Error bounds on the C3–C4 π bond order in 3-chloroaniline

3-Chloroaniline, C₆H₆ClN, is the planar ring C(NH₂)–CH–C(Cl)–CH–CH–CH, numbered 1 to 6 in that order, with N7 on C1 and Cl8 on C3. The ring atoms lie on a circle in the yz plane, with z pointing from its centre to C1 and numbers increasing from +z towards +y, and outside bonds are radial (120° angles within substituents). It has C1–C2 = 1.41, C2–C3 = 1.39, C3–C4 = 1.40, C4–C5 = 1.40, C5–C6 = 1.39, C6–C1 = 1.41, C1–N7 = 1.38, C3–Cl8 = 1.75, N–H = 1.01 and C–H = 1.09 Å. Ĥ is the Coulomb Hamiltonian of 10 π electrons (56 more are frozen) in 8 orbitals: π₁² π₂² π₃² π₄² π₅² of Hartree–Fock (RHF) in cc-pVDZ, and the 3 virtual π combinations closest to the STO-3G space. Its rounded integrals define a finite-basis problem, not the continuum one. Energies are in mEh, with totals counted from E(RHF) = −744.675 Eh. The Fock levels are π₁ −551 (21% on C1), π₂ −496 (47% on Cl8), π₃ −432 (28% on Cl8), π₄ −338 (30% on C2), π₅ −291 (29% on C4), π₆ 229 (31% on C3), π₇ 247 (35% on C1) and π₈ 460 (20% on C1). Percentages are uncertified weights of orbitals on atoms and, below, of vectors in excitations i → a of the RHF determinant (only the largest are listed).

ψ is the lowest of 1176 ¹A′ states (in Cs), and A is the C3–C4 π bond order, ½(u†v + v†u) summed over spin, for their atomic p_x orbitals u and v. Operators are projected on these states. Atomic orbitals are the valence STO-3G functions, projected on the active orbitals and Löwdin-orthogonalized. Enclose ⟨A⟩ in ψ from the means E, a and standard deviations σ, Δ of Ĥ, A in trial states φ: the normalized Møller–Plesset wavefunctions through a given order. A sharp floor under the second level may be used. Bounds are rounded outwards. Widths are taken from the printed bounds; other table entries, intermediate steps and diagnostics use unrounded values.

As an exception, ratios quoted in the text come from the printed numbers. Bounds on sin θ are rounded up, and the worst-case cos θ down.

The one-electron matrix of A has the rounded eigenvalues −0.5, 0 (×6), 0.5. Filling the unrounded ones from either end with 5 pairs gives A₋ = −1 ≤ A ≤ A₊ = 1. Shell by shell, RHF gives 2×0.1055 (π₁) + 2×0.0578 (π₂) + 2×0.0585 (π₃) − 2×0.0071 (π₄) + 2×0.1084 (π₅) ≈ 0.646. The determinant's Δ² = 2×0.139² (π₅ → π₆) + 2×0.116² (π₄ → π₇) + 2×0.101² (π₃ → π₆) + 2×0.0862² (π₄ → π₈) + 2×0.0732² (π₁ → π₇) + 2×0.0680² (π₂ → π₇) + … ≈ 0.382², and its σ² = 226² is 13% π₄ π₅ → π₆ π₇, 9.8% π₄² → π₆² and 8.2% π₅² → π₇². The second ¹A′ level (47% π₅ → π₆), rounded down, is β = 172. A verified Cholesky factorization of Ĥ − β plus a rank-one term proves that only ψ lies below it (this step needs the whole matrix, and is not timed below).

Write ψ = φ cos θ + χ sin θ, with χ ⊥ φ. Any admixture of levels above β adds to the spread of φ's energy, so (Temple, Eckart) tan θ ≤ σ/(β − E), which for order 1 is 96.20/(172 + 50.6): at worst, sin θ = 0.397 and cos θ = 0.9178. If B ⪰ 0 has mean b in φ, Cauchy–Schwarz gives ⟨B⟩ ≥ ⟨ψ|B|φ⟩²/b ≥ (b cos θ − Δ sin θ)²/b for a positive bracket (Weinhold). Here a = 0.635 and Δ = 0.4072. For B = A + 1 the bracket is 1.635×0.9178 − 0.4072×0.397 = 1.339, so ⟨A⟩ ≥ −1 + 1.339²/1.635 ≈ 0.09. For B = 1 − A the bracket is 0.365×0.9178 − 0.4072×0.397 = 0.173, so ⟨A⟩ ≤ 1 − 0.173²/0.365 ≈ 0.92.

The same steps for each trial state, with the milliseconds taken to find it, give:
φ | dimension | ms | E | σ | a | Δ | sin θ ≤ | lower | upper
RHF | 1 | <0.1 | 0.0 | 226 | 0.646 | 0.382 | 0.796 | −0.71 | A₊
order 1 | 136 | 2 | −50.6 | 96.2 | 0.635 | 0.407 | 0.397 | 0.09 | 0.92
order 2 | 901 | 4 | −60.3 | 52.9 | 0.625 | 0.431 | 0.222 | 0.36 | 0.81
order 3 | 1176 | 6 | −63.2 | 30.4 | 0.620 | 0.446 | 0.128 | 0.48 | 0.74
order 4 | 1176 | 7 | −64.1 | 17.3 | 0.616 | 0.454 | 0.0729 | 0.54 | 0.69
order 6 | 1176 | 9 | −64.5 | 5.24 | 0.613 | 0.462 | 0.0222 | 0.591 | 0.634
order 8 | 1176 | 10 | −64.5 | 1.41 | 0.612 | 0.464 | 0.00595 | 0.606 | 0.618

The RHF value, 0.64603, is first excluded by order 6, and order 8 proves that correlation in this space lowers ⟨A⟩ by 0.028 to 0.041. The width at order 8 is 35% of 0.0340, the distance from RHF's 0.6460 to the uncertified true 0.6120.

Diagonalization (uncertified) gives E₀ = −64.50 and ⟨A⟩ = 0.6120, and locates the slack. For some of the trial states, the table compares the bound on sin θ that an exact E₀ would allow with the true value, and then shows what the error χ is made of and how much it changes ⟨A⟩:
φ | E − E₀ | Eckart's √((E − E₀)/(β − E₀)) | true sin θ | χ | unsigned cosine of χ and (A − a)φ | linear term, sin 2θ ⟨χ, Aφ⟩ | ⟨A⟩ − a
order 1 | 14 | 0.25 | 0.15 | 82% doubles | 0.11 | −0.013 | −0.023
order 2 | 4.2 | 0.14 | 0.086 | 74% doubles | 0.14 | −0.010 | −0.013
order 3 | 1.3 | 0.075 | 0.048 | 68% doubles | 0.16 | −0.0066 | −0.0075
order 4 | 0.40 | 0.042 | 0.026 | 63% doubles | 0.16 | −0.0038 | −0.0041
order 6 | 0.031 | 0.012 | 0.0069 | 51% doubles | 0.16 | −0.0010 | −0.0011

At order 2, the bound on sin θ is 2.6 times the truth: it allows for an error only 237 above E₀, while the root-mean-square excitation is 619. For order 2, (A − a)φ is 81% singles and χ mainly doubles, and taking the two as parallel overstates the linear term 7.1-fold.

With order 8's sin θ ≤ 0.00595, the same quantity at some other places is bounded too:
place | range | RHF | a | Δ | lower | upper
C1–C2 | [−1, 1] | 0.61 | 0.584 | 0.463 | 0.578 | 0.590
C2–C3 | [−1, 1] | 0.666 | 0.630 | 0.458 | 0.624 | 0.636
C4–C5 | [−1, 1] | 0.655 | 0.622 | 0.463 | 0.616 | 0.628
C5–C6 | [−1, 1] | 0.682 | 0.646 | 0.455 | 0.640 | 0.652
C6–C1 | [−1, 1] | 0.606 | 0.579 | 0.465 | 0.573 | 0.585
C1–N7 | [−1, 1] | 0.397 | 0.385 | 0.461 | 0.379 | 0.391
C3–Cl8 | [−1, 1] | 0.2 | 0.190 | 0.481 | 0.184 | 0.197

This proves the order C3–Cl8 < C1–N7 < {C6–C1, C1–C2} < {C3–C4, C4–C5, C2–C3} < C5–C6.